The magnetization curve of the spin-(1, ½, ½) Heisenberg double sawtooth chain

Each cell n ∈ ℤ has spins aₙ, bₙ and cₙ of lengths 1, ½ and ½ (ħ = 1), and

H = H₀ − h Sᶻ_total, with H₀ = Σₙ [aₙ·bₙ + aₙ·cₙ + bₙ·aₙ₊₁ + cₙ·aₙ₊₁ + aₙ·aₙ₊₁].

Bound M, the ground state's Sᶻ per cell, for h ≥ 0.

Bounds on energies, M and h are rounded outwards (lower ones down, upper ones up). Widths come from the printed bounds.

Let e(h) be the ground-state energy per cell. At h = 3.5, the translates of

K = a₁·b₁ + a₁·c₁ + b₁·a₂ + c₁·a₂ + a₁·a₂ − 1.75 aᶻ₁ − 1.75 aᶻ₂ − 3.5 bᶻ₁ − 3.5 cᶻ₁

add up to H. The lowest sectors of K begin at −4.102 for total Sᶻ = 0 (10 states), −5.5 for 1 (8), −5.25 for 2 (4) and −4 for 3 (1). So e(3.5) ≥ −5.5.

Below, L ≤ e comes in the same way from clusters of up to eight spins, with the best added operator that cancels between translates. These are separate certificates, which are not printed, and L(3.5) = −5.209 improves on the bound from K. A matrix-product state with ⟨H₀⟩ ≤ ε and magnetization m (both rounded safely) gives e ≤ U = ε − hm, rounded up. Reversing all spins shows that M ≥ 0 for h > 0. A ground state at h is a trial state at h′, so (h′ − h)M ≤ U(h) − L(h′), and the best h′ on each side gives the last column. A cluster certificate proves M = 2 for h > 6.001.

h | ε | m | U | L | proved M
0 | −2.3393 | 0 | −2.3393 | −2.369 | within ±0.36
0.5 | −2.2163 | 0.4711 | −2.4518 | −2.518 | 0.16 to 0.66
1 | −2.1176 | 0.5971 | −2.7147 | −2.781 | 0.39 to 0.87
1.5 | −1.8623 | 0.8008 | −3.0635 | −3.147 | 0.56 to 1.05
2 | −1.5346 | 1 | −3.5346 | −3.616 | 0.77 to 1.10
2.5 | −1.5346 | 1 | −4.0346 | −4.113 | 0.88 to 1.18
3 | −1.5346 | 1 | −4.5346 | −4.63 | 0.92 to 1.33
3.5 | −0.8312 | 1.2219 | −5.1078 | −5.209 | 0.99 to 1.44
4 | −0.3363 | 1.3539 | −5.7519 | −5.859 | 1.12 to 1.58
4.5 | 0.249 | 1.4916 | −6.4632 | −6.539 | 1.25 to 1.70
5 | 0.869 | 1.6222 | −7.242 | −7.334 | 1.40 to 1.76
5.5 | 1.522 | 1.7465 | −8.0837 | −8.167 | 1.54 to 1.84
6 | 3.00001 | 2 | −8.99999 | −9.00001 | 1.66 to 2
6.5 | 3 | 2 | −10 | −10 | 2

The trial states stay at m ≈ 1 (1/2 of saturation) from h = 2 to 3, but with U − L up to 0.0954 there, M is held only loosely. The trial state at h = 2 has, averaged over n, ⟨aᶻₙ⟩ = 0.055, ⟨bᶻₙ⟩ = 0.472, ⟨cᶻₙ⟩ = 0.472, ⟨aₙ·bₙ⟩ = −0.069, ⟨aₙ·cₙ⟩ = −0.069, ⟨bₙ·aₙ₊₁⟩ = −0.069, ⟨cₙ·aₙ₊₁⟩ = −0.069 and ⟨aₙ·aₙ₊₁⟩ = −1.260.

At h = 2.5, the rows 1.5 and 3.5 give (−3.147 + 4.0346)/1 ≤ M ≤ (−4.0346 + 5.209)/1. That interval depends on the cluster (a run of sites in the order a₁, b₁, c₁, a₂, …) as follows.

best of up to three clusters of each length, by the sum of both L | L(1.5) | L(3.5) | M(2.5) | width, as a part of saturation | time
a₁…a₂ | −3.50001 | −5.5 | 0.53 to 1.47 | 47% | 0.1 s
a₁…b₂ | −3.50001 | −5.50001 | 0.53 to 1.47 | 47% | 0.2 s
a₁…c₂ | −3.50001 | −5.50001 | 0.53 to 1.47 | 47% | 0.3 s
a₁…a₃ | −3.167 | −5.213 | 0.86 to 1.18 | 16% | 1 s
first table (up to 8 spins) | −3.147 | −5.209 | 0.88 to 1.18 | 15% | 5 s

The rounded table can't prove an exactly flat plateau, but it limits how wide one can be. A state of magnetization M has ⟨H₀⟩ ≥ L + hM for every row of the first table. To be a ground state it must lie at or below every trial energy, which is possible only between the fields listed here for chosen values of M.

M | ⟨H₀⟩ ≥ | lowest h | highest h
0 | −2.369 | 0 | (−2.2163 + 2.369)/0.4711 ≤ 0.33
1 | −1.613 | (−1.613 + 2.1176)/(1 − 0.5971) ≥ 1.25 | (−0.8312 + 1.613)/(1.2219 − 1) ≤ 3.53